Two qubits with YY coupling, and two modes with transverse and quadrature coupling

With Pauli matrices X, Y, Z and untruncated oscillators a and b, in units of a's quantum,
H = 0.25(Z₁ + Z₂) − 0.25Y₁Y₂ + a†a + 0.5b†b + 0.3X₁(a + a†) + [(0.3iY₁ + 0.15iY₂)b† + h.c.].
Bound the ground energy E from below, by sums of squares and by constraints on the ground state's moments.

Bounds are rounded outwards (lower ones down, upper ones up). Gaps and percentages come from the printed numbers, unless stated otherwise.

H is real and commutes with Z₁Z₂(−1)^(a†a + b†b). A Ritz state with up to 10 quanta gives E ≤ −0.83881565, which is S ≈ 0.280 below the uncoupled level at −0.559. Dropping the squares A†A with A = 0.3X₁ + a and 0.5A†A with A = 0.6iY₁ + 0.3iY₂ + b leaves −0.315 + 0.25(Z₁ + Z₂) − 0.43Y₁Y₂, so E ≥ −0.9745, a gap of 0.48 S.

Any other squares A†A may be dropped too, if what remains acts on the qubits alone. Letting A combine a, a†, b, b† and qubit operators of the same symmetry gives −0.8670, closing 79% of that gap. Further terms in A, the best pair first, with the runners-up in brackets:
Z₁b and Z₁b†: −0.8511, 91% closed (in their place, the pair with Z₁Z₂b would reach about −0.8516 and that with Y₁Y₂b −0.8548).
iX₁Y₂b and iX₁Y₂b†: −0.8428, 97% closed (in their place, the pair with Y₁Y₂b would reach about −0.8450 and that with Z₁Z₂b −0.8456).
Z₂a and Z₂a†: −0.8416, 98% closed (in their place, the pair with Z₁a would reach about −0.8416 and that with iY₁X₂a −0.8416).
Z₁a and Z₁a†: −0.8411, 98% closed (in their place, the pair with Z₁Z₂a would reach about −0.8411 and that with Z₁Z₂b −0.8412).

Pruned and rounded, such a certificate is H = R + Σ Qᵢⱼvᵢ†vⱼ, with Q positive semidefinite and given by its lower triangle:
v = (X₁, iY₁, X₂, iY₂, Z₁X₂, iZ₁Y₂, a, a†, b, b†),
Q = [0.265; −0.113, 0.204; 0.026, −0.021, 0.021; −0.057, 0.085, −0.036, 0.079; 0.073, −0.026, −0.007, 0.013, 0.052; −0.21, 0.062, −0.013, 0.019, −0.089, 0.208; 0.239, −0.047, −0.007, −0.019, −0.024, −0.056, 0.979; 0.061, −0.047, 0.007, −0.019, 0.024, −0.056, 0, 0.021; −0.045, 0.286, −0.021, 0.115, 0.006, −0.025, −0.008, −0.042, 0.473; 0.045, −0.014, 0.021, −0.035, −0.006, −0.025, 0.042, 0.008, 0, 0.027].
Expanding reproduces H's terms with oscillators, for example:
X₁a: 0.239 + 0.061 = 0.3
iY₁b: −0.286 − 0.014 = −0.3
iY₂b: −0.115 − 0.035 = −0.15
a†a: 0.979 + 0.021 = 1
b†b: 0.473 + 0.027 = 0.5
iY₁a: 0.047 − 0.047 = 0
X₂a: −0.007 + 0.007 = 0
iY₂a: 0.019 − 0.019 = 0
X₁b: −0.045 + 0.045 = 0
X₂b: −0.021 + 0.021 = 0
What remains is R = −0.877, so E ≥ −0.877. This short version closes 72% of the first gap.

Allowing every A that is linear in the oscillators is the same as minimizing ⟨H⟩ over moments of degree 2 with all ⟨A†A⟩ ≥ 0, and gives −0.8403. An eigenstate also has ⟨[H, O]⟩ = 0, which that optimum violates. Of the most violated cases, these four gain most, with shares from unrounded bounds:
[H, iZ₁Y₂b] = 0.15Z₁ − 0.3iX₁Y₂ + 0.5X₁b + 0.5Z₁X₂b − 0.5iZ₁Y₂b + 0.6(Y₁Y₂ab + Y₁Y₂a†b) + 0.6i(X₁Y₂b² − X₁Y₂b†b) has the mean 0.026. Imposed alone, it closes 16% of what is left.
[H, iY₁Z₂b] = 0.3Z₂ − 0.15iY₁X₂ + 0.5X₂b + 0.5X₁Z₂b − 0.5iY₁Z₂b − 0.6(Z₁Z₂ab + Z₁Z₂a†b) + 0.3i(Y₁X₂b² − Y₁X₂b†b) has the mean 0.020. Imposed alone, it closes 13% of what is left.
[H, X₁b] = 0.3Z₁ − 0.15iX₁Y₂ − 0.5X₁b + 0.5iY₁b + 0.5iZ₁Y₂b − 0.6(Z₁b² − Z₁b†b) has the mean −0.027. Imposed alone, it closes 6.6% of what is left.
[H, X₁a] = −0.3 − X₁a + 0.5iY₁a + 0.5iZ₁Y₂a − 0.6(Z₁ab − Z₁b†a) has the mean 0.013. Imposed alone, it closes 5.6% of what is left.
A ground state has ⟨O†[H, O]⟩ ≥ 0 as well, since O cannot lower its energy. The cases that limit the fourth moments are
O = a²: ⟨0.6X₁a†²a + 2a†²a²⟩ ≤ 0.
O = ab: ⟨0.3iY₁a†b†a + 0.15iY₂a†b†a + 0.3X₁a†b†b + 1.5a†b†ab⟩ ≤ 0.
O = b²: ⟨0.6iY₁b†²b + 0.3iY₂b†²b + b†²b²⟩ ≤ 0.

In the table O runs over the products whose commutator fits the degree, and ⟨Oᵢ†[H, Oⱼ]⟩ is a positive matrix.
constraints | moments | lower bound | gap/S | time
degree 2: squares | 65 | −0.8403 | 0.0053 | 20 ms
and [H, O] | 65 | −0.83947 | 0.0023 | 20 ms
and O†[H, O] | 65 | −0.83947 | 0.0023 | 40 ms
degree 4: squares alone | 291 | −0.8403 | 0.0053 | 0.3 s
and O†[H, O] for O = a², ab, b² | 291 | −0.838877 | 2.2e-4 | 0.2 s
and [H, O] | 291 | −0.8388237 | 2.9e-5 | 0.3 s
and O†[H, O] | 291 | −0.83881566 | 3.6e-8 | 1 s
Squares of degree 4 alone gain nothing, as their quartic terms cannot cancel. The solver's residuals are bounded with the ground state's ‖aᵏψ‖ ≤ 0.3ᵏ and ‖bᵏψ‖ ≤ 0.9ᵏ, which follow from taking those powers for O. Maximizing ⟨H⟩ under the last row's constraints gives E ≤ −0.8388156 with no trial state.

With ⟨H⟩ held below the Ritz bound, the sixth row encloses these moments of the equal mixture of ground states:
moment | first row's optimum (uncertified) | proved
⟨Z₁⟩ | −0.491 | [−0.4974, −0.4970]
⟨Z₂⟩ | −0.612 | [−0.6156, −0.6152]
⟨Y₁Y₂⟩ | 0.711 | [0.7028, 0.7031]
⟨X₁a⟩ | −0.141 | [−0.1386, −0.1384]
⟨iY₁b⟩ | 0.641 | [0.6300, 0.6304]
⟨iY₂b⟩ | 0.612 | [0.6017, 0.6020]
⟨a²⟩ | 0.042 | [0.0415, 0.0416]
⟨a†a⟩ | 0.021 | [0.0208, 0.0209]
⟨b†b⟩ | 0.490 | [0.4719, 0.4722]